A particle in an octomino

· · A · ·
· · B C D
· E F · ·
G H · · ·

A to H are unit squares. Bound the lowest eigenvalue λ of the continuum −∇² in the lettered region, with ψ = 0 on its walls. Is the five-point finite-difference eigenvalue a bound here?

Bounds are rounded outwards (lower ones down, upper ones up). Gaps and percentages come from the printed bounds.

Enlarging the region lowers λ, so the enclosing 5×4 box gives λ ≥ π²(1/25 + 1/16) ≥ 1.011. Rounding it into a disc of the same area 8 also lowers it (Faber–Krahn), so λ ≥ 2.4048²π/8 ≥ 2.271. Along a wall-to-wall chord of length ℓ, the kinetic energy is at least π²/ℓ² per unit probability. Summed over the axis-parallel chords through a point, 1/ℓ² is 1/9 + 1/9 = 2/9 in B; 1/9 + 1/4 = 13/36 in F; 1/4 + 1/4 = 1/2 in E and H; 1/9 + 1 = 10/9 in A, C and D; 1/4 + 1 = 5/4 in G. So λ ≥ 2π²/9 ≥ 2.193.

The inscribed 1×3 rectangle ABF gives λ ≤ 10π²/9 ≤ 10.97. A better trial state mixes the normalized ground states of four rectangles, each extended by zero: u₁ on ABF (1×3, level 10.97), u₂ on BCD (3×1, level 10.97), u₃ on EF (2×1, level 12.34) and u₄ on EH (1×2, level 12.34). Where they overlap, (∫uᵢuⱼ, ∫∇uᵢ·∇uⱼ) is (0.256, 0.563) for u₁u₂; (0.214, 0.767) for u₁u₃; (0.360, 1.78) for u₃u₄. These are rounded to the safe side, and ψ = 10u₁ + 9u₂ + 4u₃ + 2u₄ has ∫ψ² ≥ 269.96 and ∫|∇ψ|² ≤ 2423.55, so λ ≤ 8.978.

Hersch's method gives each shared edge its own number p, and adds p∫ψ² over that edge to the energy on one side and −p∫ψ² on the other, which changes nothing in total. Each square then separates into intervals with these Robin coefficients at their ends (∞ at walls), and λ is at least the lowest square's level. The table gives each interval's two coefficients and its ground state, with rounded constants and coordinates measured within the square, and adds up the exact levels, each rounded down.

square | x ends: ground state | y ends: ground state | level ≥
A | (∞, ∞): sin(πx) | (−2, ∞): sinh(1.92(1−y)) | 9.86 − 3.67 = 6.19
B | (∞, 2): sin(2.29x) | (−0.3, 2): sin(0.831(1−y) + 0.39) | 5.23 + 0.68 = 5.91
C | (−2, 2): exp(−2x) | (∞, ∞): sin(πy) | −4.00 + 9.86 = 5.86
D | (−2, ∞): sinh(1.92(1−x)) | (∞, ∞): sin(πy) | −3.67 + 9.86 = 6.19
E | (∞, −0.2): sin(1.43x) | (0.8, ∞): sin(1.96(1−y)) | 2.05 + 3.83 = 5.88
F | (0.2, ∞): sin(1.69(1−x)) | (∞, 0.3): sin(1.74y) | 2.85 + 3.03 = 5.88
G | (∞, −2): sinh(1.92x) | (∞, ∞): sin(πy) | −3.67 + 9.86 = 6.19
H | (2, ∞): sin(2.29(1−x)) | (∞, −0.8): sin(0.759y) | 5.23 + 0.57 = 5.80

Hence λ ≥ 5.80, set by H. Subdividing tightens this. Each row below uses the optimal p on its grid for the lower bound, and Rayleigh–Ritz with piecewise biquadratic functions for the upper one. Graded parts grow as 1:3:5:… from both ends.

parts per side | numbers p | functions | lower | upper | gap/upper | time
1 | 7 | 15 | 5.90 | 7.75 | 24% | 6 ms
2 equal | 46 | 93 | 6.67 | 7.64 | 13% | 20 ms
4 equal | 220 | 441 | 7.12 | 7.56 | 5.8% | 30 ms
8 equal | 952 | 1905 | 7.33 | 7.53 | 2.7% | 90 ms
8 graded | 952 | 1905 | 7.415 | 7.514 | 1.3% | 90 ms
16 graded | 3952 | 7905 | 7.482 | 7.511 | 0.39% | 0.4 s

The certificate's 5.80 closes 67% of the gap between Faber–Krahn's 2.271 and the upper bound 7.511.

On a box, the five-point Laplacian always underestimates λ. On this region it gives, in floating point:

spacing | inner points | eigenvalue | verdict
1/2 | 15 | 7.664 | too high
1/3 | 46 | 7.825 | too high
1/4 | 93 | 7.794 | too high
1/6 | 235 | 7.714 | too high
1/8 | 441 | 7.662 | too high
1/12 | 1045 | 7.606 | too high
1/16 | 1905 | 7.579 | too high
1/24 | 4393 | 7.552 | too high

So it is not a lower bound here.